Random springs in a harmonic zigzag chain: the zero-point energy

Atoms of mass 1 on the infinite zigzag chain (short bonds join i to i + 1, and long bonds i to i + 2) have one displacement x each. A site has 2 short bonds and 2 long bonds. A bond costs ½K(x_i − x_j)², with K = 10 (short) and 1 (long), and each site has a tether 5x². Independently, with probability 1/2, each long bond has its stiffness multiplied by 1/4.
Bound the quantum ground-state energy per atom, e, with ħ = 1.

Bounds and ranges, including those in percent, are rounded outwards (lower ends down, upper ends up). Gaps and other percentages come from the printed bounds.

Let ξ = 1 or 1/4 be the factor on a long bond's stiffness, so that ξ_k = ⟨ξᵏ⟩ = 5/8, 17/32, 65/128, 257/512. With D the force-constant matrix in mass-weighted coordinates, e = ½ tr √D per atom. This is 2.745899 to 2.745900 if every ξ = 1, and 2.676344 to 2.676345 if every ξ = 1/4. It is jointly concave in the ξ's and, as a trace norm, jointly convex in their square roots. By Jensen's inequality, the uniform crystal with ξ = 5/8 gives e ≤ 2.71147, and that with ξ = 9/16 = ⟨√ξ⟩² gives e ≥ 2.70565. Raising one ξ lowers D^(−1/2), and with it the slope of e in any other, so e is also concave in the probability. Two pure domains thus give e ≥ 1/2 × 2.745899 + 1/2 × 2.676344 ≥ 2.71112.

At most μ₀ = 1 mode per atom can have ω > 0. The moments μ_k = tr Dᵏ per atom are sums over closed walks on the springs. Staying on one has the weight K(1/m_i + 1/m_j), and stepping to another at the same atom ±K/m (a tether is a spring with one end fixed). Using one long bond j times brings a factor ξ_j:
μ₁ = 30 + 2ξ₁ = 125/4
μ₂ = 1100 + 120ξ₁ + 4ξ₂ + 2ξ₁² = 37693/32
μ₃ = 45000 + 6000ξ₁ + 360ξ₂ + 180ξ₁² + 8ξ₃ + 12ξ₁ξ₂ = 3137255/64
μ₄ = 1950000 + 288000ξ₁ + 23200ξ₂ + 11600ξ₁² + 960ξ₃ + 1440ξ₁ξ₂ + 16ξ₄ + 32ξ₁ξ₃ + 18ξ₂² + 4ξ₁²ξ₂ = 549848569/256

Now 2e sums ω over the modes, and μ_k sums ω²ᵏ. By Hölder's inequality, e ≤ ½√(μ₀μ₁) ≤ 2.7951 and e ≥ ½√(μ₁³/μ₂) ≥ 2.5450. Polynomials that are nonnegative for ω ≥ 0 and have no odd power beyond ω, summed over the modes, do better:
(ω − 4)²(ω − 7)²(ω² + 22ω + 149) = ω⁶ − 158ω⁴ + 13605ω² − 74536ω + 116816 ≥ 0, so 149072e ≤ 116816μ₀ + 13605μ₁ − 158μ₂ + μ₃, or e ≤ 2.7161.
ω(ω − 5)²(ω − 7)²(179ω³ + 4296ω² + 37081ω + 120960) = 179ω⁸ − 27717ω⁶ + 1642929ω⁴ − 56182175ω² + 148176000ω ≥ 0, so 296352000e ≥ 56182175μ₁ − 1642929μ₂ + 27717μ₃ − 179μ₄, or e ≥ 2.6815.

Such polynomials with n double roots need the moments up to μ_2n, and the best roots are Gauss nodes. The moments are exact, from an expansion in the fluctuations of ξ with the listed number of terms.
n | μ_2n/μ_(2n−1) | terms | e ≥ | e ≤ | gap/upper bound | seconds from n − 1 to n
2 | 43.8 | 36 | 2.6898 | 2.7151 | 0.93% | 0.002
3 | 46.0 | 130 | 2.7085 | 2.7116 | 0.11% | 0.002
4 | 47.0 | 444 | 2.71088 | 2.71126 | 0.014% | 0.004
5 | 47.6 | 1434 | 2.711187 | 2.711236 | 0.0018% | 0.007
6 | 48.0 | 4318 | 2.711226 | 2.711233 | 0.00026% | 0.02
In all, 2.711226 ≤ e ≤ 2.711233.

The random mixture lies 0.003% to 0.005% above two pure domains. At other probabilities, with n = 11:
probability | μ₁ | μ₂ | e ≥ | e ≤ | excess over domains
0.1 | 31.85 | 1216.3 | 2.738984 | 2.738985 | 0.001% to 0.002%
0.25 | 31.625 | 1201.9 | 2.728593 | 2.728594 | 0.002% to 0.004%
0.75 | 30.875 | 1154.1 | 2.693815 | 2.693817 | 0.003% to 0.004%
0.9 | 30.65 | 1139.8 | 2.683339 | 2.683340 | 0.001% to 0.002%